A spin glass with unequal bonds on the checkerboard lattice, repeating every 18 sites

The infinite checkerboard lattice consists of the integer points (x, y) with x + y odd, with metric R² = x² + y². Only symmetries that also keep the grid of points with x and y both even count. Spins σ = ±1 have H = −Σ J σσ′, with bonds on the pairs at R² = 2 and those at 4 with a grid point at their midpoint. The couplings have periods (6,0) and (0,6). A cell's sites are a (1,0), b (3,0), c (5,0), d (0,1), e (2,1), f (4,1), g (1,2), h (3,2), i (5,2), j (0,3), k (2,3), l (4,3), m (1,4), n (3,4), o (5,4), p (0,5), q (2,5), r (4,5). Two letters name a bond, which may cross into the next cell. Unless listed, J = 1.

Sample 1: J = −1 on ac, br, kn, kq; J = 2 on ab, ad, aq, bc, cr, di, eq, fh, fl, km, lo, lr, mn, nq; J = −3 on cf, eg, mo; J = 3 on ap, bf, dp, ek, fr, gh, nr, or.
Sample 2: J = −1 on aq, bf, bq, br, cp, gh, jm, mo; J = −2 on bc, jo, mp; J = 2 on ab, cf, di, dj, gi, il, kq, lo, nr; J = −3 on gj, lr, or; J = 3 on dg, fr, gk, hk, kn, ln.
Sample 3: J = −1 on aq, be, bq, eh, gh, gj, hl, jm, jo, ln, lo, or; J = −2 on ad, ae, bf, cd, cf; J = 2 on ab, cp, fi, gi, hi, kq; J = −3 on dg, fr, lr, mp; J = 3 on cr, fh, il, kn, nq, nr, op.
Sample 4: J = −1 on ad, hk; J = −2 on cp; J = 2 on ac, bq, ij, jm, kn, ln; J = −3 on ap, aq, fh, fr, gk; J = 3 on ab, cf, dg, eq, gj, hi, il, kq, lr, mq.

Bound each sample's ground-state energy per cell, E₀, over all configurations of the infinite lattice.

Per cell, E = −S + 2W, where S is the sum of the strengths |J|, and W is that sum over the broken (positive) terms. A loop with a negative product of J is frustrated: it must break a bond. If such loops are weighted so that those through each term add to at most its strength, their total weight is at most W. Those tried here repeat no letter, and loops must close in the infinite lattice.

Sample 1 has S = 90. Its shortest candidates have 3 terms (acd, acp, bcf, bcr, bfr, cfr, egh, egk, jmo, kmn, kmq, mop), and the best weights give W ≥ 11. Breaking ac, br, cf, eh, gk, jm, kn, kq, mp in every cell would pay for these, but gives adge no break. Allowing up to 4, 5 terms (24, 62 candidates) gives 12, 13.
The certificate puts weight 2 on bcf; 1 on acd, bfr, cfr, egk, egh, jmo, kmn, eghk, kmnq, apomq, cpmor. So E₀ ≥ −90 + 2·13 = −64.
Setting σ = +1 on the whole cell breaks ac, br, cf, eg, kn, kq, mo, so W = 13 and E₀ = −64. The shortest loops proved 85% of W.

Sample 2 has S = 84. Its shortest candidates have 3 terms (acp, aeq, beq, cdp, dgj, egh, ghk, gij, jmo, jop, lnr, nor), and the best weights give W ≥ 10. Breaking cp, dj, eq, gh, ij, jm, jp, nr in every cell would pay for these, but gives behf no break. Allowing up to 4, 5, 6, 7 terms (26, 56, 206, 690 candidates) gives 11, 37/3, 27/2, 14.
The certificate puts weight 2 on dgj; 1 on aeq, cdp, ghk, gij, jmo, jop, lnr, nor, bcfihe, bcrlnq, abrlnmp, abfhkgd. So E₀ ≥ −84 + 2·14 = −56.
Setting σ = +1 only on j, p, r, and reversing all spins with each step of (0,6), breaks bc, bf, br, cp, dj, eq, gh, ij, mo, nr, op, so W = 14 and E₀ = −56. The shortest loops proved 71% of W. A ground state can break terms with spare strength only at zero density, and here these are ac, cf, di, eg, ek, fl, fr, gi, gk, hk, hl, il, km, kn, kq, lo, mp, mq, or.

Sample 3 has S = 87. Its shortest candidates have 3 terms (adp, cdp, dgi, ehk, fhl, ghk, gij, hil, jop, lor, mop, nor), and the best weights give W ≥ 8. Breaking di, dp, gj, hk, hl, jo, mo, or in every cell would pay for these, but gives adge no break. Allowing up to 4, 5, 6 terms (28, 64, 228 candidates) gives 11, 14, 15.
The certificate puts weight 1 on cdp, dgi, hil, lor, mop, adge, behf, jmpo, bcrnq, cdgif, fhknl, adjgke, abrnmp, abfrnq, cpjilr. So E₀ ≥ −87 + 2·15 = −57.
Setting σ = −1 only on d, f, h, i, j, l breaks ae, aq, be, bq, dp, gi, hk, hl, jp, mp, or, so W = 15 and E₀ = −57. The shortest loops proved 53% of W. Strength is spare on ac, cf, cr, eq, fh, fi, fr, gh, hi, il, km, kn, kq, lr, mq, no, nq, op.

Sample 4 has S = 91. Its shortest candidates have 3 terms (abq, acd, aeq, bfr, cdp, cfr, egk, ehk, fhi, fhl), and the best weights give W ≥ 9. Breaking ae, bf, bq, cd, cr, ek, fi, fl in every cell would pay for these, but gives abeq no break. Allowing up to 4, 5 terms (25, 61 candidates) gives 12, 13.
The certificate puts weight 2 on abq; 1 on aeq, acd, bfr, cfr, egk, fhl, fhi, gjmk, bcfhe, gjmqk, hilnk. So E₀ ≥ −91 + 2·13 = −65.
Setting σ = +1 only on a, b, c, f breaks ae, be, bq, br, cd, cr, fi, fl, gk, hk, so W = 13 and E₀ = −65. The shortest loops proved 69% of W.

All this took 0.4 s, with the cell's loops already listed.